Do 4dσ and 4fπ cross in ArH¹⁸⁺?

An electron in ℝ³ has H = −½Δ − 18/r_A − 1/r_B in atomic units, with A and B fixed R apart. In ξ = (r_A+r_B)/R and η = (r_B−r_A)/R, the level 4dσ has axial angular momentum m = 0, one node in ξ and 2 nodes in η, and 4fπ has m = 1, no node in ξ and 2 nodes in η (the names are those of the united atom). Are their energies E(R) ever equal?

Bounds are rounded outwards (lower ones down, upper ones up). The column "apart by at least" and the percentage come from the printed bounds.

4dσ starts from charge 19's 4d as −361/32 − 1.934R². 2sσ, 3pσ and 4dσ never cross, so at large R they end at −81/2 (n = 2 on A), −18 (n = 3 on A) and −81/8 (n = 4 on A), 4dσ with parabolic numbers n₁ = 1, n₂ = 2. There it is about −81/8 − 1/R − 1/(3R²).
4fπ starts from charge 19's 4f as −361/32 − 0.4835R². 2pπ, 3dπ and 4fπ never cross, so at large R they end at −81/2 (n = 2 on A), −18 (n = 3 on A) and −81/8 (n = 4 on A), 4fπ with parabolic numbers n₁ = 0, n₂ = 2. There it is about −81/8 − 1/R − 2/(3R²).
These series put 4dσ lower at small R and 4fπ lower at large R.

With E = −2p²/R², 2r_Ar_B(H−E) is the sum of X = −∂(ξ²−1)∂ + m²/(ξ²−1) + p²(ξ²−1) − 19Rξ on ξ > 1 and Y = −∂(1−η²)∂ + m²/(1−η²) + p²(1−η²) − 17Rη on |η| < 1. 4dσ pairs X's second eigenvalue α with Y's third β, and 4fπ the lowest with the third. As α + β grows with p and vanishes at the level, a level is above a trial energy exactly when its α + β > 0 there. On Laguerre and Legendre series, X and Y are diagonal plus a sum of squares. Dropping the squares beyond a cut gives exact floors under α and β, and zeroing the coefficients beyond it gives ceilings.
At R = 0.6 and p = 1.435, 4dσ has α ≤ −9.18 and β ≤ 9.10, so α + β ≤ −0.08; 4fπ has α ≥ −13.86 and β ≥ 13.90, so α + β ≥ 0.04. So 4dσ < −2(1.435/0.6)² < 4fπ.
At R = 1 and p = 2.37, 4dσ has α ≥ −11.9 and β ≥ 12.0, so α + β ≥ 0.1; 4fπ has α ≤ −16.98 and β ≤ 16.85, so α + β ≤ −0.13. So 4fπ < −2(2.37/1)² < 4dσ.
Hence they cross between 0.6 and 1. At 1, cuts at N Laguerre and L Legendre terms give:
N | L | 4fπ | 4dσ | apart by at least | time
3 | 4 | [−16.0, −10.1] | [−21.4, −9.2] | overlap | 10 ms
3 | 6 | [−11.9, −11.2] | [−12.0, −10.9] | overlap | 10 ms
3 | 8 | [−11.34, −11.33] | [−11.22, −11.11] | 0.11 | 10 ms
4 | 8 | [−11.337, −11.333] | [−11.160, −11.144] | 0.173 | 10 ms
4 | 10 | [−11.334, −11.333] | [−11.146, −11.145] | 0.187 | 10 ms

Bisecting [0.6, 1], with cuts that enclose each level to 1/30 of their difference before rounding:
R | 4dσ | 4fπ | lower | N, L (each the larger of the two levels')
0.8 | [−11.336, −11.335] | [−11.401, −11.399] | 4fπ | 4, 9
0.7 | [−11.445, −11.443] | [−11.409, −11.408] | 4dσ | 4, 8
0.75 | [−11.390, −11.389] | [−11.407, −11.405] | 4fπ | 4, 9
0.72 | [−11.423, −11.422] | [−11.408, −11.407] | 4dσ | 4, 9
0.74 | [−11.4003, −11.4001] | [−11.4068, −11.4067] | 4fπ | 4, 9
0.73 | [−11.4112, −11.4111] | [−11.4074, −11.4073] | 4dσ | 4, 9
0.735 | [−11.4057, −11.4056] | [−11.4071, −11.4070] | 4fπ | 4, 9
0.732 | [−11.4090, −11.4089] | [−11.4073, −11.4072] | 4dσ | 4, 9
0.734 | [−11.40675, −11.40674] | [−11.40715, −11.40713] | 4fπ | 5, 10
A crossing lies in [0.732, 0.734], a range of 0.27%. The product RE falls as R grows, by the virial theorem, so the energy there is between 0.734×(−11.407)/0.732 ≥ −11.439 and 0.732×(−11.408)/0.734 ≤ −11.376, using long cuts for 4dσ's floor at 0.734 and its ceiling at 0.732.

There, uncertified, 4dσ has kinetic energy 10.61, ⟨ξ⟩ = 1.89 and ⟨η⟩ = −0.14 in its eigenfunctions of X and Y, and 4fπ has 11.37, 2.13 and −0.12, so the slopes differ by 0.76/0.732 ≈ 1.0.

Since RE falls, on a stretch [x, y] the difference 4dσ − 4fπ is at least (y × 4dσ's floor at y − x × 4fπ's ceiling at x)/y:
on [1.98, 2], (1.98×10.8 − 2×10.67)/2 ≥ 0.0220;
on [1.96, 1.98], (1.96×10.8 − 1.98×10.68)/1.98 ≥ 0.0109;
on [1.94, 1.96], (1.94×10.81 − 1.96×10.68)/1.96 ≥ 0.0196;
on [1.92, 1.94], (1.92×10.82 − 1.94×10.69)/1.94 ≥ 0.0184;
on [1.9, 1.92], (1.9×10.83 − 1.92×10.69)/1.92 ≥ 0.0271;
on [1.879, 1.9], (1.879×10.84 − 1.9×10.7)/1.9 ≥ 0.0201;
on [1.858, 1.879], (1.858×10.85 − 1.879×10.71)/1.879 ≥ 0.0187;
on [1, 1.005], (1×11.33 − 1.005×11.15)/1.005 ≥ 0.123.
With 41 more such stretches, not shown, that excludes a crossing from 1 to 2.